Free energy of the Ising antiferromagnet in a field on a two-dimensional net with coordination 4, 5 and 6

The infinite net has sites A, B, C and D in each cell (x,y). The bonds are A–B, A–B(1,0), A–C, A–C(0,−1), A–D, A–D(0,−1), B–C, B–D(−1,0), C–D, C–D(−1,0) and their translates, where a bare letter means cell 0. Each site has a spin + or −, and δᵢⱼ is 1 for equal spins and 0 otherwise, while uᵢ is 1 for + and 0 for −. The Boltzmann weight has a factor (1/2)^δᵢⱼ for each bond and 3^uᵢ for each site. Up to a shift of the energy's zero, that is H = −ΣJσᵢσⱼ − hΣσᵢ with βJ = −0.347 and βh = 0.549. Z sums these weights on a box of N sites with free boundaries. Bound p = lim (ln Z)/N, which is −βf per site.

Bounds are rounded outwards (lower ones down, upper ones up). Gaps and percentages come from the printed numbers.

Give the states +, − independent probabilities (3/7, 4/7) on A; (5/7, 2/7) on B; (7/11, 4/11) on C and D. By Gibbs–Bogoliubov, p is at least any state's entropy plus its mean log weight, here 0.6480 + 1.2630 ln(1/2) + (93/154) ln 3, so p ≥ 0.4360.

Order the sites by y, then x, then letter, and write the weight as a product of one factor W per site, which depends on that site and on a few earlier ones, its shield. Summing over the last site turns its W into a number R(shield), and so on backwards, so each site multiplies Z by between min R and max R. Moving a positive factor from some sites in one W to their translates in another leaves p unchanged, and can make R more even. Each site is numbered 0, and its shield 1, 2, … is the first k of its list, but always includes those before the semicolon, with which it interacts.
A: D(0,−1), C(0,−1); D(−1,0), A(−1,0), C(1,−1), D(1,−1), C(−1,0), C(2,−1), D(2,−1)
B: A, D(−1,0), A(−1,0); C(1,−1), D(1,−1), C(−1,0), C(2,−1), D(2,−1), C(−2,0)
C: B, A, D(−1,0); C(1,−1), D(1,−1), C(−1,0), C(2,−1), D(2,−1), C(−2,0)
D: C, A; C(1,−1), D(1,−1), C(−1,0), D(−1,0), C(2,−1), D(2,−1), C(−2,0)

With nothing moved, only the sites that interact with site 0 matter.
A: W = (1/2)^(δ₀₁ + δ₀₂) · 3^u₀, so R(++) = 3/4 + 1 = 7/4, R(+−) = R(−+) = 3/2 + 1/2 = 2, R(−−) = 3 + 1/4 = 13/4.
B: W = (1/2)^(δ₀₁ + δ₀₂ + δ₀₃) · 3^u₀, so R(+++) = 3/8 + 1 = 11/8, R(++−) = R(+−+) = R(−++) = 3/4 + 1/2 = 5/4, R(+−−) = R(−+−) = R(−−+) = 3/2 + 1/4 = 7/4, R(−−−) = 3 + 1/8 = 25/8.
C: W = (1/2)^(δ₀₁ + δ₀₂ + δ₀₃) · 3^u₀, so R(+++) = 3/8 + 1 = 11/8, R(++−) = R(+−+) = R(−++) = 3/4 + 1/2 = 5/4, R(+−−) = R(−+−) = R(−−+) = 3/2 + 1/4 = 7/4, R(−−−) = 3 + 1/8 = 25/8.
D: W = (1/2)^(δ₀₁ + δ₀₂) · 3^u₀, so R(++) = 3/4 + 1 = 7/4, R(+−) = R(−+) = 3/2 + 1/2 = 2, R(−−) = 3 + 1/4 = 13/4.
Hence 7/4 × 5/4 × 5/4 × 7/4 ≤ e^(4p) ≤ 13/4 × 25/8 × 25/8 × 13/4, and 0.391 ≤ p ≤ 1.160.

At k = 2, move factors from 1,2 of A to 0,1 of D; 1,3 of C to 0,2 of B; 1 of B to 0 of A; 3 of B to 0 of A; 2 of C to 0 of A; 1 of C to 0 of B; 2 of D to 0 of A and 1 of D to 0 of C.
A: W = (1/2)^(δ₀₁ + δ₀₂) · 3^u₀ · (4/5)^δ₁₂ · (7/9)^(2u₀) · (3/4)^u₀ · (5/7)^u₀, so R(++) = 7/36 + 4/5 = 179/180, R(+−) = R(−+) = 35/72 + 1/2 = 71/72, R(−−) = 7/9 + 1/5 = 44/45.
B: W = (1/2)^(δ₀₁ + δ₀₂ + δ₀₃) · 3^u₀ · (7/6)^δ₀₂ · (9/7)^(u₁ + u₃) · (2/3)^u₀, so R(+++) = 27/56 + 81/49 = 837/392, R(++−) = R(−++) = 3/4 + 9/14 = 39/28, R(+−+) = 81/98 + 27/28 = 351/196, R(+−−) = R(−−+) = 9/7 + 3/8 = 93/56, R(−+−) = 7/6 + 1/4 = 17/12, R(−−−) = 2 + 7/48 = 103/48.
C: W = (1/2)^(δ₀₁ + δ₀₂ + δ₀₃) · 3^u₀ · (6/7)^δ₁₃ · (4/3)^u₂ · (3/2)^u₁ · (4/5)^u₀, so R(+++) = 18/35 + 12/7 = 78/35, R(++−) = 11/5, R(+−+) = 27/35 + 9/14 = 99/70, R(+−−) = 87/40, R(−++) = 22/15, R(−+−) = 58/35, R(−−+) = 29/20, R(−−−) = 303/140.
D: W = (1/2)^(δ₀₁ + δ₀₂) · 3^u₀ · (5/4)^(u₁ + δ₀₁) · (7/5)^u₂, so R(++) = 105/64 + 7/4 = 217/64, R(+−) = 75/32 + 5/8 = 95/32, R(−+) = 21/10 + 7/8 = 119/40, R(−−) = 3 + 5/16 = 53/16.
Hence 44/45 × 39/28 × 99/70 × 95/32 ≤ e^(4p) ≤ 179/180 × 103/48 × 78/35 × 217/64, and 0.435 ≤ p ≤ 0.696.

Next, arbitrary moved factors are optimized for each side separately, the lower one by a local search. The upper bound is then the Markov entropy decomposition, which replaces the entropy per site by that of a site given its shield. Gaps are relative to Δ = p − 0.3760, the gain over uniformly random states, which is 0.161 at the midpoint of the best bounds.
k | shield states | p ≥ | p ≤ | gap/Δ | time
2 | 24 | 0.509 | 0.565 | 35% | 0.2 s
3 | 32 | 0.517 | 0.555 | 24% | 0.1 s
4 | 64 | 0.5325 | 0.5414 | 5.5% | 0.2 s
5 | 128 | 0.5334 | 0.5405 | 4.4% | 0.1 s
6 | 256 | 0.5358 | 0.5381 | 1.4% | 0.3 s
7 | 512 | 0.5361 | 0.5377 | 0.99% | 0.7 s
8 | 1,024 | 0.53676 | 0.53707 | 0.19% | 2 s
9 | 2,048 | 0.53684 | 0.53699 | 0.093% | 12 s

The Bethe approximation, 0.5684, lies 20% of Δ above the best upper bound. At k = 7, the upper bound is 1.160 with nothing moved, 0.7457 with one-site factors, 0.5421 with pairs, 0.5378 with triples and 0.5377 with four-site factors, as with all factors.

The local distribution that attains the k = 9 upper bound has, uncertified, ⟨δᵢⱼ⟩ = 0.408 and ⟨uᵢ⟩ = 0.591, against 0.505 and 0.604 in the product state. With the weight 3^(uᵢ) changed to w^(uᵢ), w = 20/7 gives p ≤ 0.50823 and w = 63/20 gives p ≤ 0.56594. As p is convex in ln w, with slope ⟨uᵢ⟩, chords to p ≥ 0.53684 prove 0.586 ≤ ⟨uᵢ⟩ ≤ 0.597, averaged over sites.